The order of the levels of the Debye-screened Cornell potential for charmonium

In the continuum in three dimensions, H = −0.625∇² + V(r), in GeV and GeV⁻¹, for two quarks of mass 1.6, with V(r) = −0.5e^(−0.2r)/r + (1 − e^(−0.2r)). A level's label starts with its number of radial nodes plus one. In what order do the lowest levels come, and how short a proof does each step have?

Bounds are rounded outwards (lower ones down, upper ones up), and each staircase's heights away from the curve that it bounds, sometimes with an extra margin. Gaps between levels come from the printed numbers.

At a fixed energy ε, w = √r times the radial function obeys w″ = Qw in the variable ln r, with Q = (ℓ + ½)² + 1.6r²(V − ε). By Sturm's theorem its zeros count the sector's levels below ε, and raising Q can only remove zeros. So a staircase above Q can prove that one level is below ε, and a staircase below Q that the next is above. The table lists consecutive levels from a validated integration, with the running number of states, not counting spin. It then gives the gap to the next level, between the middles of their intervals and relative to the lower one's binding energy below V(∞) = 1, a separating ε, and the fewest steps found for the two staircases, with at most 60 each and round radii.

level | E between | states | gap | ε | steps
1s | 0.3606 and 0.3607 | 1 | 49% | 0.58 | 5 + 3
1p | 0.6756 and 0.6757 | 4 | 23% | 0.71 | 13 + 16
2s | 0.7513 and 0.7514 | 5 | 36% | 0.81 | 13 + 5
1d | 0.8419 and 0.8420 | 10 | 27% | 0.86 | 14 + 15
2p | 0.8850 and 0.8851 | 13 | 31% | 0.9 | 30 + 29
3s | 0.92119 and 0.92120 | 14 | 33% | 0.939 | 33 + 12
1f | 0.94719 and 0.94720 | 21 | 32% | 0.956 | 16 + 27
2d | 0.96407 and 0.96408 | 26 | 42% | 0.972 | 29 + 37
3p | 0.97901 and 0.97902 | 29 | – | – | –

Two of these pairs of staircases are written out below. On a step of height ±k², let a be k times its length in ln r. Then y = w′/w becomes k(y + k tanh a)/(k + y tanh a) for +k², and k(y − k tan a)/(k + y tan a) for −k². A finite first step starts w at y = k, and the last step adds a zero if it's entered with y < −k. A wall is an infinitely high step, which starts w at zero or ends the count. Each row gives the radius where a step ends, its height (proved in interval arithmetic), a, the new y and the zeros so far. The proof itself uses unrounded a and y.

For 1p < 0.71, Q = 2.25 + 0.464r² + (−0.8r − 1.6r²)e^(−0.2r), and a staircase above Q must give at least one zero:
r | height | a | y | zeros
0.93 | 2.26 | – | 1.503 | 0
1.4 | 0.89 | 0.3859 | 1.167 | 0
1.8 | −0.05 | 0.05620 | 0.8922 | 0
2.2 | −0.86 | 0.1861 | 0.6075 | 0
2.6 | −1.62 | 0.2126 | 0.3017 | 0
3.1 | −2.28 | 0.2656 | −0.1035 | 0
4.6 | −2.89 | 0.6709 | −1.527 | 0
5.2 | −1.96 | 0.1716 | −2.182 | 0
5.9 | −0.16 | 0.05052 | −3.040 | 0
6.7 | 2.87 | 0.2154 | −4.329 | 0
8 | 9.98 | 0.5602 | −8.967 | 0
11.5 | 41.48 | 2.337 | 7.218 | 1
∞ | wall | – | – | 1

For 2s > 0.71, Q = 0.25 + 0.464r² + (−0.8r − 1.6r²)e^(−0.2r), and a staircase below Q must give at most one zero:
r | height | a | y | zeros
0.12 | 0.14 | – | 0.3742 | 0
0.26 | −0.02 | 0.1093 | 0.2779 | 0
0.38 | −0.18 | 0.1610 | 0.1889 | 0
0.52 | −0.39 | 0.1959 | 0.06132 | 0
0.67 | −0.64 | 0.2028 | −0.1015 | 0
0.81 | −0.89 | 0.1790 | −0.2777 | 0
0.98 | −1.22 | 0.2104 | −0.5427 | 0
1.2 | −1.65 | 0.2601 | −0.9967 | 0
1.45 | −2.16 | 0.2781 | −1.757 | 0
1.85 | −2.97 | 0.4199 | −4.634 | 0
5.1 | −5.28 | 2.330 | −0.7084 | 1
5.8 | −4.16 | 0.2623 | −1.385 | 1
6.6 | −2.47 | 0.2031 | −2.088 | 1
7.5 | 0.43 | 0.08383 | −2.771 | 1
9 | 4.92 | 0.4044 | −3.686 | 1
∞ | 15.22 | – | k ≈ 3.901 | 1

For 1d < 0.86, Q = 6.25 + 0.224r² + (−0.8r − 1.6r²)e^(−0.2r), and a staircase above Q must give at least one zero:
r | height | a | y | zeros
1.7 | 6.26 | – | 2.502 | 0
2.35 | 2.64 | 0.5261 | 1.885 | 0
2.85 | 0.79 | 0.1715 | 1.497 | 0
3.3 | −0.56 | 0.1097 | 1.159 | 0
3.8 | −1.68 | 0.1829 | 0.7890 | 0
4.3 | −2.74 | 0.2046 | 0.4054 | 0
4.8 | −3.58 | 0.2081 | 0.005560 | 0
6.4 | −4.17 | 0.5875 | −1.352 | 0
7.3 | −2.97 | 0.2268 | −2.136 | 0
8.2 | −0.82 | 0.1053 | −2.973 | 0
9.3 | 2.93 | 0.2155 | −4.132 | 0
11 | 10.93 | 0.5550 | −6.666 | 0
15 | 38.13 | 1.915 | 22.41 | 1
∞ | wall | – | – | 1

For 2p > 0.86, Q = 2.25 + 0.224r² + (−0.8r − 1.6r²)e^(−0.2r), and a staircase below Q must give at most one zero:
r | height | a | y | zeros
0.77 | 1.04 | – | 1.020 | 0
1.15 | 0.13 | 0.1446 | 0.7620 | 0
1.45 | −0.67 | 0.1897 | 0.5131 | 0
1.75 | −1.51 | 0.2311 | 0.2039 | 0
2.05 | −2.36 | 0.2431 | −0.1714 | 0
2.4 | −3.36 | 0.2889 | −0.7367 | 0
2.8 | −4.44 | 0.3248 | −1.639 | 0
3.4 | −5.91 | 0.4720 | −4.392 | 0
7.3 | −8.56 | 2.236 | −0.2261 | 1
8.3 | −6.98 | 0.3392 | −1.194 | 1
9.3 | −4.54 | 0.2424 | −1.998 | 1
10.5 | −1.08 | 0.1261 | −2.816 | 1
12.5 | 4.31 | 0.3620 | −3.960 | 1
24.5 | 15.9 | 2.683 | −0.6029 | 1
∞ | 129.4 | – | k ≈ 11.38 | 1